He⁺ at the tip of a cone: a lower bound from the local energy, built term by term

An electron moves at distance r from a nucleus of charge 2 fixed at the origin. A hard wall confines it to z ≥ 0.8r. E is the ground-state energy. In atomic units
  H = −∇²/2 + V, with V = −2/r.
A large variational calculation gives E ≈ −0.112003 (computed), and the continuum starts at 0. The task is to prove a lower bound without a basis set.

The configurations are |z| ≤ r with z ≥ 0.8r. The lowest state is unique and has no nodes, so it is a function of r and z. With Δ = ∇²,
  |∇r|² = 1, |∇z|² = 1, ∇r·∇z = z/r, Δr = 2/r, Δz = 0.

The local energy of φ = exp(−S) is
  W = Hφ/φ = V + ΔS/2 − |∇S|²/2.
For any state ψ of this form, integration by parts gives ⟨ψ|H − W|ψ⟩ = ∫|∇ψ − ψ∇φ/φ|²/2 ≥ 0, so E ≥ inf W (Barta's inequality). Here S must be finite inside the region. It may have cusps, but no kink across a surface, which would add a delta function to W. W is concave in the coefficients of S, so optimizing them is a convex problem with one constraint for each configuration, and only a few constraints are active. Adding a multiple of f to S changes W at the rate Δf/2 − ∇S·∇f. It can raise the best bound by at most its coefficient times the sum of these rates, weighted by the active constraints' Lagrange multipliers. Limits are for ε → 0⁺. Where W diverges, the constraint is that its leading coefficient is not negative, and the rates are those of that coefficient. The rates use the printed coefficients. Multipliers and optimized values are only computed. The multipliers add up to 1, apart from those where W diverges, and negligible ones are left out. “Proved” means that W ≥ the bound, with its denominators cleared, was verified rigorously for all configurations by Bernstein subdivision. Proved bounds are rounded down, and the gaps and their percentages come from the bounds and E as printed.

Start with S = αr + β ln(r) + γ ln(z − 0.8r), for which
  W = β/(2r²) + (α − 2)/r − 4γ/(5r(z − 0.8r)) − (25γ² + 41γ)/(50(z − 0.8r)²) + 4γz/(5r(z − 0.8r)²) − (β/r + α − 0.8γ/(z − 0.8r))²/2 − γz(β/r + α − 0.8γ/(z − 0.8r))/(r(z − 0.8r)).
With γ = −1, β = −1.7 and α = 0.54, E ≥ −0.147 is proved, which leaves a gap of 0.035 to the computed E.
At the optimum, the active constraints are:
  (1) r = 7.2, z = 7.2 (along +z): multiplier 0.968
  (2) r = 3.3, z = 3.3 (along +z): multiplier 0.03
  (3) r = 0.8, z = 0.8 (along +z): multiplier 0.002
  (4) r = 20, z = 16 + ε (at the wall, at 37° to +z): ε²W → −9γ²/50 − 9γ/50, multiplier 0.68
Constraint (1) lies on z = r, where
  W = (β − 9γ)/(2r²) + (α − 2)/r − (β/r + γ/r + α)²/2.

Each new term comes from a scan of simple ones, with constants sized from the variational wave function. Every candidate in turn is added, with all the coefficients roughly optimized, and one is picked by how much of the gap it closes, with a penalty for a long Δf. The other candidates shown are sampled afterwards, favouring those that gain, but leaving out any that beat it or nearly tie. Pairs of the candidates shown are tried too, though some may be skipped. A pair is kept only if it looks clearly better than those tried that include the term picked and have no tiny coefficient. The search also tries dropping a term that it added earlier, or changing any constant in it. These tries are reported only when they are adopted.

Round 1. About 45 candidates are tried for a term δf, including these:
  f = ln(r + z), Δf = 0.
  f = z/(30 + r²), Δf = 8r²z/(30 + r²)³ − 10z/(30 + r²)².
  f = z/(100 + r²), Δf = 8r²z/(100 + r²)³ − 10z/(100 + r²)².
  f = r/(r + z), Δf = 2/(r + z)².
With all the coefficients optimized again:
  f | rates at (1), (2), (3), (4) | weighted sum | best δ | bound
  ln(r + z) | −0.023, 0.084, 3.5, 0 | −0.013 | −3.6 | −0.1127
  z/(30 + r²) | −0.0021, −0.0046, 0.084, 0 | −0.0020 | −22 | −0.1241
  z/(100 + r²) | −0.0015, 0.00078, 0.027, 0 | −0.0014 | −38 | −0.1182
  r/(r + z) | 0.0048, 0.023, 0.39, 0 | 0.0061 | 7.3 | −0.1121
Keep r/(r + z), so that S = αr + β ln(r) + γ ln(z − 0.8r) + δr/(r + z).
With δ = 7.28, γ = −0.99727, β = −2.2259 and α = 0.47356, E ≥ −0.112134 is proved, which leaves a gap of 0.00013.
At the optimum, the active constraints are:
  (1) r = 8, z = 8 (along +z): multiplier 0.63
  (2) r = 7.1, z = 6.2 (at 29° to +z): multiplier 0.17
  (3) r = 1/ε, z = 1/ε (far away, along +z): W → −α²/2, multiplier 0.11
  (4) r = 10, z = 10 (along +z): multiplier 0.09

Round 2. About 40 candidates are tried for a term ηf, including these:
  f = z⁴/r⁴, Δf = 12z²/r⁴ − 20z⁴/r⁶.
  f = z², Δf = 2. It makes ε²W → −2η² at r = 1/ε, z = 1/ε, so η = 0.
  f = ln(100 + z²), Δf = 2/(100 + z²) − 4z²/(100 + z²)².
  f = ln(3 + r² − z²), Δf = 12/(3 + r² − z²)².
  f = 1/(1 + r − z), Δf = −2/(r(1 + r − z)²) + 4/(1 + r − z)³ − 4z/(r(1 + r − z)³).
With all the coefficients optimized again:
  f | rates at (1), (2), (3), (4) | weighted sum | best η | bound
  z⁴/r⁴ | −0.063, 0.17, 0, −0.04 | −0.014 | −0.011 | −0.112019
  ln(100 + z²) | −0.0056, 0.049, 0, −0.015 | 0.0035 | no gain (meaning under about 1% of what is left to gain)
  ln(3 + r² − z²) | 0.67, −0.41, 0.67, 0.67 | 0.49 | 0.00039 | −0.112098
  1/(1 + r − z) | −0.13, 0.14, 0, −0.1 | −0.067 | −0.0024 | −0.112072
Keep z⁴/r⁴, so that S = αr + β ln(r) + γ ln(z − 0.8r) + δr/(r + z) + ηz⁴/r⁴.
With η = −0.0107, δ = 7.0861, γ = −1, β = −2.2254 and α = 0.473327, E ≥ −0.1120195 is proved, which leaves a gap of 0.000017.

In all, S = 0.473327r − 2.2254 ln(r) − ln(z − 0.8r) + 7.0861r/(r + z) − 0.0107z⁴/r⁴
gives E ≥ −0.1120195. The gap is 0.047% of the first one, and 0.015% of the binding energy.